Rotating before bounding: the Majorana–Hubbard model on a graph of eight sites and eight bonds

The γᵢ are Hermitian, with γᵢγⱼ + γⱼγᵢ = 2δᵢⱼ, and act on 16 states, of both fermion parities. A string is a Hermitian product such as iγ₁γ₂, and squares to 1. Enclose the lowest eigenvalue E₀ of
  H = −2iγ₁γ₂ − 2iγ₂γ₃ − 2iγ₂γ₄ − 2iγ₃γ₅ − 2iγ₃γ₆ − 2iγ₄γ₆ − 2iγ₄γ₇ − 2iγ₆γ₈ + 3γ₂γ₃γ₄γ₆

Bounds, including intermediate ones, are rounded outwards (lower ones down, upper ones up). Percentages come from the rounded numbers as printed.

A sum Σ aP of mutually anticommuting strings squares to Σ a², so it is at least −√(Σ a²). Splitting the terms into such groups,
  −2iγ₂γ₃ − 2iγ₃γ₅ − 2iγ₃γ₆ ≥ −√(4 + 4 + 4) = −2√3
  −2iγ₂γ₄ − 2iγ₄γ₆ − 2iγ₄γ₇ ≥ −√(4 + 4 + 4) = −2√3
  3γ₂γ₃γ₄γ₆ − 2iγ₆γ₈ ≥ −√(9 + 4) = −√13
  −2iγ₁γ₂ ≥ −2
and E₀ ≥ −2 − 4√3 − √13 ≥ −12.5338.

A unitary U = exp(iθG/2) keeps the spectrum but changes this bound, so G and θ can be chosen to improve it. A string P that anticommutes with G becomes U†PU = cP + i·sPG, where c = cos θ and s = sin θ. G = iγ₃γ₄ with c = 0.6, s = −0.8 sends
  −2iγ₂γ₃ → −(6i/5)γ₂γ₃ − (8i/5)γ₂γ₄, −2iγ₂γ₄ → −(6i/5)γ₂γ₄ + (8i/5)γ₂γ₃, −2iγ₃γ₅ → −(6i/5)γ₃γ₅ − (8i/5)γ₄γ₅, −2iγ₃γ₆ → −(6i/5)γ₃γ₆ − (8i/5)γ₄γ₆, −2iγ₄γ₆ → −(6i/5)γ₄γ₆ + (8i/5)γ₃γ₆, −2iγ₄γ₇ → −(6i/5)γ₄γ₇ + (8i/5)γ₃γ₇
and gives H′ = −2iγ₁γ₂ + (2i/5)γ₂γ₃ − (14i/5)γ₂γ₄ − (6i/5)γ₃γ₅ − (8i/5)γ₄γ₅ + (2i/5)γ₃γ₆ − (14i/5)γ₄γ₆ − (6i/5)γ₄γ₇ + (8i/5)γ₃γ₇ − 2iγ₆γ₈ + 3γ₂γ₃γ₄γ₆.
G = iγ₁γ₄ with c = 0.96, s = 0.28 sends
  −2iγ₁γ₂ → −(48i/25)γ₁γ₂ − (14i/25)γ₂γ₄, −(14i/5)γ₂γ₄ → −(336i/125)γ₂γ₄ + (98i/125)γ₁γ₂, −(8i/5)γ₄γ₅ → −(192i/125)γ₄γ₅ − (56i/125)γ₁γ₅, −(14i/5)γ₄γ₆ → −(336i/125)γ₄γ₆ − (98i/125)γ₁γ₆, −(6i/5)γ₄γ₇ → −(144i/125)γ₄γ₇ − (42i/125)γ₁γ₇, 3γ₂γ₃γ₄γ₆ → 2.88γ₂γ₃γ₄γ₆ + 0.84γ₁γ₂γ₃γ₆
and gives H″ = −(142i/125)γ₁γ₂ − (406i/125)γ₂γ₄ + (2i/5)γ₂γ₃ − (6i/5)γ₃γ₅ − (192i/125)γ₄γ₅ − (56i/125)γ₁γ₅ + (2i/5)γ₃γ₆ − (336i/125)γ₄γ₆ − (98i/125)γ₁γ₆ − (144i/125)γ₄γ₇ − (42i/125)γ₁γ₇ + (8i/5)γ₃γ₇ − 2iγ₆γ₈ + 2.88γ₂γ₃γ₄γ₆ + 0.84γ₁γ₂γ₃γ₆.

Grouping again,
  −(142i/125)γ₁γ₂ − (56i/125)γ₁γ₅ − (98i/125)γ₁γ₆ − (42i/125)γ₁γ₇ ≥ −1.49
  (2i/5)γ₂γ₃ − (6i/5)γ₃γ₅ + (2i/5)γ₃γ₆ + (8i/5)γ₃γ₇ ≥ −2.079
  −(406i/125)γ₂γ₄ − (192i/125)γ₄γ₅ − (336i/125)γ₄γ₆ − (144i/125)γ₄γ₇ ≥ −4.633
  0.84γ₁γ₂γ₃γ₆ + 2.88γ₂γ₃γ₄γ₆ − 2iγ₆γ₈ ≥ −3.606
so E₀ ≥ −11.808.

For an upper bound, use the original H and start from the state with iγ₁γ₂ = iγ₃γ₅ = iγ₄γ₇ = iγ₆γ₈ = 1. Apply U in turn for
  G = γ₂γ₃γ₆γ₇, c₁ = 12/13, s₁ = 5/13
  G = iγ₂γ₅, c₂ = 12/13, s₂ = 5/13
  G = iγ₄γ₈, c₃ = 4/5, s₃ = 3/5
  G = iγ₁γ₄, c₄ = 24/25, s₄ = −7/25
Only products of the fixed strings have nonzero means in the starting state, so ⟨iγ₁γ₂⟩ = c₁c₂c₄ = 3456/4225, ⟨iγ₂γ₃⟩ = c₁s₂ = 60/169, ⟨iγ₂γ₄⟩ = −c₁c₂s₄ = 1008/4225, ⟨iγ₃γ₅⟩ = c₁c₂ = 144/169, ⟨iγ₃γ₆⟩ = 0, ⟨iγ₄γ₆⟩ = c₁s₃c₄ = 864/1625, ⟨iγ₄γ₇⟩ = c₁c₃c₄ = 1152/1625, ⟨iγ₆γ₈⟩ = c₁c₃ = 48/65, ⟨γ₂γ₃γ₄γ₆⟩ = −s₁c₂c₃c₄ − s₂s₃c₄ = −2088/4225. This gives ⟨H⟩ = −2·(3456/4225) − 2·(60/169) − 2·(1008/4225) − 2·(144/169) − 2·(864/1625) − 2·(1152/1625) − 2·(48/65) + 3·(−2088/4225) ≤ −9.9680.

Hence −11.808 ≤ E₀ ≤ −9.9680, a gap of 18% of the trial energy's depth below the spectrum's mean (at 0). Numerically (uncertified) E₀ ≈ −10.4031, so the lower bound has 76% of the slack.